CH₃ torsion in methyl hydroperoxide: the A–E splitting

The CH₃ group of methyl hydroperoxide (SMILES COO), with the dihedral C–O–O–H near 125°, turns about its C–O bond. In cm⁻¹, on 2π-periodic functions,

H = −6.54 d²/dφ² + V, V = 1149(1 − cos 3φ)/2 + 10(1 − cos 6φ)/2.

V was fitted to MP2/def2-TZVPP energies along a relaxed scan, and F = 6.54 comes from the reduced moment of inertia; the rounded numbers define H.

H mixes the waves exp(imφ) only within a class of m modulo 3. Let E_A and E_E be the lowest levels for m ≡ 0 and m ≡ 1, and bound δ = E_E − E_A. All claims are about this model, not about experiment.

Bounds, including derived ones, are rounded outwards (lower ones down, upper ones up). Widths, ratios and the difference of two Ritz values come from the printed numbers.

With c = cos 3φ, V = 584.5 − 574.5c − 10c² ≥ 0. The positive function exp(bc) has local energy Hψ/ψ = V + 58.86(bc − b²(1 − c²)). At b = 2.1 that is 324.9274 − 450.894c + 249.5726c², least at c = 0.903, so by Barta's inequality both levels are at least 121.27.

In plane waves the diagonal is 6.54m² + 579.5, and m is coupled to m ± 3 by −287.25 and to m ± 6 by −2.5. For E_E keep the 5 waves m = −5, −2, 1, 4, 7, whose diagonal entries are 743, 605.66, 586.04, 684.14, 899.96. The lowest eigenvector of this block is about (0.270, 0.561, 0.637, 0.424, 0.162), and gives E_E ≤ 139.8.

Since V ≥ 0 and E_E ≤ 139.8, on the omitted waves H − E_E is at least the diagonal matrix 6.54m² − 139.8, which is 278.76 at m = −8, 514.2 at m = 10, 651.54 at m = −11 and 965.46 at m = 13, and larger beyond. Eliminating them (a Schur complement) therefore takes at most Σₘ H_am H_mb/(6.54m² − 139.8) from the block, as a matrix in a and b. The corners lose 287.25²/278.76 + 2.5²/651.54 = 296.01 at m = −5 and 287.25²/514.2 + 2.5²/965.46 = 160.47 at m = 7; the off-diagonal entries beside them lose 2.58 and 1.40, and the diagonal loses 0.0224 at m = −2 and 0.0122 at m = 4. With 94.7 subtracted from its diagonal, the lowered block has the positive pivots 352.3, 272.5, 184.2, 133.1, 1.5. So E_E ≥ 94.7.

Keeping more waves of least |m| in each class gives (fewer than 3 do not bound δ, and are left out):

waves | E_A | E_E | δ | width/final δ | time
3 | [−1806, 201] | ≤ 205.4 | no bound | – | 5 ms
5 | [110.8, 137.8] | [94.7, 139.8] | [−44, 29] | 1500000 | 20 ms
7 | [127.6, 128.9] | [127.1, 129.2] | [−1.8, 1.6] | 69000 | 30 ms
9 | [128.118, 128.155] | [128.107, 128.175] | [−0.05, 0.06] | 2200 | 50 ms
11 | [128.12895, 128.12960] | [128.1288, 128.1302] | [−0.0008, 0.0013] | 43 | 70 ms
13 | [128.1290965, 128.1291034] | [128.129143, 128.129161] | [3.9×10⁻⁵, 6.5×10⁻⁵] | 0.53 | 100 ms
15 | [128.129097707, 128.129097754] | [128.12914683, 128.12914697] | [4.907×10⁻⁵, 4.927×10⁻⁵] | 0.0041 | 100 ms
17 | [128.12909771396, 128.12909771418] | [128.12914685733, 128.12914685802] | [4.914315×10⁻⁵, 4.914406×10⁻⁵] | 1.9×10⁻⁵ | 200 ms

With 3 waves the omitted floor, 163.5 at |m| = 5, is not above the rounded upper bound 205.4, so E_E has no Schur bound. Barta's bound misses E_A by 6.9, or 140000 times δ, and the Schur bound overtakes it with 7 waves. The two levels' brackets separate with 13 waves. The difference of two Ritz values is no bound: with 11 waves it is 0.00060. For methyl hydroperoxide the splitting is 1.4732 to 1.4734 MHz, 7.51×10⁻⁶ of the free rotor's value 6.54 cm⁻¹.

Changing one thing at a time:

change | waves | E_A | δ | lower end/4.914315×10⁻⁵
CD₃ (F = 3.9) | 21 | [99.687, 99.688] | [2.314×10⁻⁷, 2.315×10⁻⁷] | 0.00471
CT₃ (F = 3.01) | 23 | [87.843, 87.844] | [9.043×10⁻⁹, 9.045×10⁻⁹] | 0.000184
cos 6φ term dropped | 17 | [126.23, 126.24] | [5.24436×10⁻⁵, 5.24441×10⁻⁵] | 1.07
coefficient 1149 lowered to 980 | 17 | [118.30, 118.31] | [0.0001672, 0.0001673] | 3.40
coefficient 1149 raised to 1300 | 19 | [136.32, 136.33] | [1.759×10⁻⁵, 1.760×10⁻⁵] | 0.358

Without the term in cos 6φ H is Mathieu's operator with q = 1149/58.86 ≈ 19.5209. The deep-well formula 353.16·√(2/π)·q^(3/4)·exp(−4√q) gives 5.527×10⁻⁵, which is 1.05 times the certified 5.24436×10⁻⁵.

Gaps and ratios use the printed bounds unless stated. Intermediate decimals and uncertified values are each rounded from full precision. The final splitting is the row with 17 waves.